Quantum Max Cut on the Franklin graph, with weights

On 12 qubits, hᵢⱼ = (1 − SWAPᵢⱼ)/2 projects on a singlet. Bound the top eigenvalue λ of Σ w hᵢⱼ over the 18 edges:
w = 2 on 1–2, 3–4, 5–6, 7–8, 9–10, 11–12
w = 1 on 1–6, 1–12, 2–3, 2–9, 3–8, 4–5, 4–11, 5–10, 6–7, 7–12, 8–9, 10–11

Bounds are rounded outwards (lower ones down, upper ones up). Percentages come from the printed bounds, and the share of λ that the matching achieves is rounded down.

Any state's score bounds λ from below. A maximum cut, {1,3,5,7,9,11} | {2,4,6,8,10,12}, takes every edge, and scores 24/2 as a product state. Singlets on the matching 1–2, 3–4, 5–6, 7–8, 9–10, 11–12 leave 1/4 on the other edges, and score 12 + 12/4 = 15.

From above, a star of d edges has Σh ≤ (d+1)/2, so the positive parts of 2⟨h⟩ − 1 form a fractional matching. Its dual, yᵢ + yⱼ ≥ w with y = 2 on {1,3,8,9} and 1 on {5,6,11,12} (0 elsewhere), gives λ ≤ (24 + 12)/2 = 18.

Squares of Hermitian operators are nonnegative, and expand by h² = h and {hᵢⱼ, hᵢₖ} = (hᵢⱼ + hᵢₖ − hⱼₖ)/2. Images are under the 48 symmetries generated by (5 11)(6 12), (3 9)(4 10), (1 2)(3 6)(4 5)(7 8)(9 12)(10 11) and (1 3 5)(2 4 6)(7 9 11)(8 10 12).
  (3 − 2h₁,₂ − (h₁,₆ + h₁,₁₂))² = 9 − 6h₁,₂ − 3.5(h₁,₆ + h₁,₁₂) − (h₂,₆ + h₂,₁₂) − 0.5h₆,₁₂, weight 3, 12 images
  (10 − 8h₁,₂ − 3(h₁,₆ + h₁,₁₂))² = 100 − 72h₁,₂ − 34.5(h₁,₆ + h₁,₁₂) − 12(h₂,₆ + h₂,₁₂) − 4.5h₆,₁₂, weight 1, 12 images
The weighted sum is ≥ 0, with constant 12×3×9 + 12×100 = 1524. Dropping non-edges, each coefficient of −h should reach 90w:
  1–2, 3–4, 5–6, 7–8, 9–10, 11–12: 2×3×6 + 2×72 = 180
  12 edges like 1–6: 2×3×3.5 + 2×34.5 = 90
So λ ≤ 1524/90 < 16.9334.

Diagonalization certifies 15.97137 ≤ λ ≤ 15.97138. Measured from the lower end, the stars are 13% off and these squares 6.0%. At level k of a hierarchy, a semidefinite program finds the best sum of squares of degree-k polynomials in Paulis or swaps:
  Pauli level 1 (6 moments): λ ≤ 24.0001, 50% off
  swap level 1 (70 moments): λ ≤ 16.1110, 0.87% off
  Pauli level 2 (70 moments, 0.1 s): λ ≤ 16.0122, 0.26% off
  swap level 1 plus products of two edges (210 moments, 0.3 s): λ ≤ 15.97143, <0.001% off

Uncertified ⟨h⟩ at swap level 1 (in brackets, the top eigenstate), for one edge of each symmetry class: 0.85 (0.87) on 1–2, 0.50 (0.46) on 1–6.

Total spin 6 scores 0. For each lower total spin S, the top eigenvalue, and its bound from swap level 1 with ⟨hS²⟩ = S(S+1)⟨h⟩ imposed:
  S = 5, irrep [11,1], dimension 12 − 1 = 11: 4; bound 4.106
  S = 4, irrep [10,2], dimension 66 − 12 = 54: 7.596; bound 8.073
  S = 3, irrep [9,3], dimension 220 − 66 = 154: 10.729; bound 11.358
  S = 2, irrep [8,4], dimension 495 − 220 = 275: 13.255; bound 13.785
  S = 1, irrep [7,5], dimension 792 − 495 = 297: 14.961; bound 15.346
  S = 0, irrep [6,6], dimension 924 − 792 = 132: 15.971; bound 16.111
Only S = 0 has a bound reaching λ.

By the printed squares alone, the matching achieves 15/16.9334 ≥ 88.5% of λ.